Squares of spin sums for a Heisenberg magnet on a graph of six sites and twelve bonds

Site i has spin sᵢ and spin vector Sᵢ (ħ = 1). Enclose the lowest eigenvalue E₀ of
  (a) H = 3S₁·S₂ + 3S₁·S₃ + 3S₁·S₄ + 2S₁·S₅ + S₂·S₅ + 2S₂·S₆ + 3S₃·S₄ + S₃·S₅ + S₃·S₆ + S₄·S₅ + S₄·S₆ + S₅·S₆, with all spins 5/2
  (b) H = 2S₁·S₂ + 2S₁·S₃ + 2S₁·S₄ + 2S₁·S₅ + 2S₂·S₅ + 2S₂·S₆ + S₃·S₄ + 2S₃·S₅ + 2S₃·S₆ + 2S₄·S₅ + 2S₄·S₆ + 2S₅·S₆, with all spins 7/2

Bounds are rounded outwards (lower ones down, upper ones up). Percentages come from the rounded numbers as printed.

(a) Each Sᵢ² is a number, so any diagonal may be added to the matrix of couplings. The diagonal (8, 4, 3, 3, 1, 4) makes it positive semidefinite:
  2H + 8S₁² + 4S₂² + 3S₃² + 3S₄² + S₅² + 4S₆² = (1/4)(3S₁ + 4S₂ + S₅ + 2S₆)² + (1/3)(3S₁ + 3S₃ + 3S₄ + S₅ + S₆)² + (1/60)(3S₁ + 5S₅ + 2S₆)² + (13/5)(S₁ − S₆)².
So E₀ ≥ −[8·(35/4) + 4·(35/4) + 3·(35/4) + 3·(35/4) + 35/4 + 4·(35/4)]/2 = −805/8 = −100.625. Not every square can vanish:
  (3S₁ + 3S₃ + 3S₄ + S₅ + S₆)² ≥ 11/4. With A = S₁ + S₃ + S₄ and B = S₅ + S₆ it equals 3(A + B)² + 6A² − 2B², which is least when A + B, A and B have the spins 1/2, 1/2 and 1.
  (S₁ − S₆)² ≥ 5. With A = S₁ and B = S₆ it equals −(A + B)² + 2A² + 2B², which is least when the spins are 5, 5/2 and 5/2.
This adds [(1/3)·(11/4) + (13/5)·5]/2, and E₀ ≥ −281/3 ≥ −93.6667.

For an upper bound, take coherent spins in a plane, with sites 1 to 6 at 0°, 180°, 120°, 240°, 180°, 0°. Each bond gives its coupling times sᵢsⱼ times a cosine. Leaving out any zeros, ⟨H⟩ = (75/4)·(−1) + (75/4)·(−1/2) + (75/4)·(−1/2) + (25/2)·(−1) + 25/4 + (25/2)·(−1) + (75/4)·(−1/2) + (25/4)·(1/2) + (25/4)·(−1/2) + (25/4)·(1/2) + (25/4)·(−1/2) + (25/4)·(−1) = −575/8 = −71.875. For classical vectors of lengths sᵢ the same identity gives H ≥ −575/8, so this is a classical ground state.

To do better, take the state with
  S₁ + S₆ (spin 5) and S₂ + S₅ (spin 5) coupled to spin 0, with scalar product −30
  the singlet S₃·S₄ = −35/4
In a group of sites at its largest spin p, Sᵢ acts as sᵢ/p times the group's spin, and an inner bond gives sᵢsⱼ. A bond between separate factors of the state gives ⟨Sᵢᶻ⟩⟨Sⱼᶻ⟩. This gives ⟨H⟩ = 3·(−15/2) + 2·(−15/2) + 25/4 + 2·(−15/2) + 3·(−35/4) − 15/2 = −80.

Hence −93.6667 ≤ E₀ ≤ −80, a gap of 17% of the trial energy's depth below the spectrum's mean (at 0).

(b) The diagonal (4, 6, 5, 5, 2, 4) makes the couplings positive semidefinite:
  2H + 4S₁² + 6S₂² + 5S₃² + 5S₄² + 2S₅² + 4S₆² = (2/3)(S₁ + 3S₂ + S₅ + S₆)² + (1/3)(2S₁ + 3S₃ + 3S₄ + 2S₅ + 2S₆)² + 2(S₁ − S₆)² + 2(S₃ − S₄)².
So E₀ ≥ −[4·(63/4) + 6·(63/4) + 5·(63/4) + 5·(63/4) + 2·(63/4) + 4·(63/4)]/2 = −819/4 = −204.75. Also
  (S₁ + 3S₂ + S₅ + S₆)² ≥ 21. With A = S₁ + S₅ + S₆ and B = S₂ it equals 3(A + B)² − 2A² + 6B², which is least when the spins are 6, 19/2 and 7/2.
  (2S₁ + 3S₃ + 3S₄ + 2S₅ + 2S₆)² ≥ 3. With A = S₁ + S₅ + S₆ and B = S₃ + S₄ it equals 6(A + B)² − 2A² + 3B², which is least when the spins are 1/2, 1/2 and 0.
  (S₁ − S₆)² ≥ 7. With A = S₁ and B = S₆ it equals −(A + B)² + 2A² + 2B², which is least when the spins are 7, 7/2 and 7/2.
  (S₃ − S₄)² ≥ 7. With A = S₃ and B = S₄ it equals −(A + B)² + 2A² + 2B², which is least when the spins are 7, 7/2 and 7/2.
This adds [(2/3)·21 + (1/3)·3 + 2·7 + 2·7]/2, and E₀ ≥ −733/4 = −183.25.

For an upper bound, take coherent spins in a plane, with sites 1 to 6 at 0°, 180°, 180°, 180°, 0°, 0°. Then ⟨H⟩ = (49/2)·(−1) + (49/2)·(−1) + (49/2)·(−1) + 49/2 + (49/2)·(−1) + (49/2)·(−1) + 49/4 + (49/2)·(−1) + (49/2)·(−1) + (49/2)·(−1) + (49/2)·(−1) + 49/2 = −637/4 = −159.25. For classical vectors the same identity gives H ≥ −637/4, so this is a classical ground state.

To do better, take the state with
  S₂ + S₃ + S₄ (spin 21/2) and S₁ + S₅ + S₆ (spin 21/2) coupled to spin 0, with scalar product −483/4
This gives ⟨H⟩ = 2·(−161/12) + 2·(−161/12) + 2·(−161/12) + 2·(49/4) + 2·(−161/12) + 2·(−161/12) + 49/4 + 2·(−161/12) + 2·(−161/12) + 2·(−161/12) + 2·(−161/12) + 2·(49/4) = −721/4 = −180.25.

Hence −183.25 ≤ E₀ ≤ −180.25, a gap of 1.7% of the trial energy's depth below the spectrum's mean (at 0).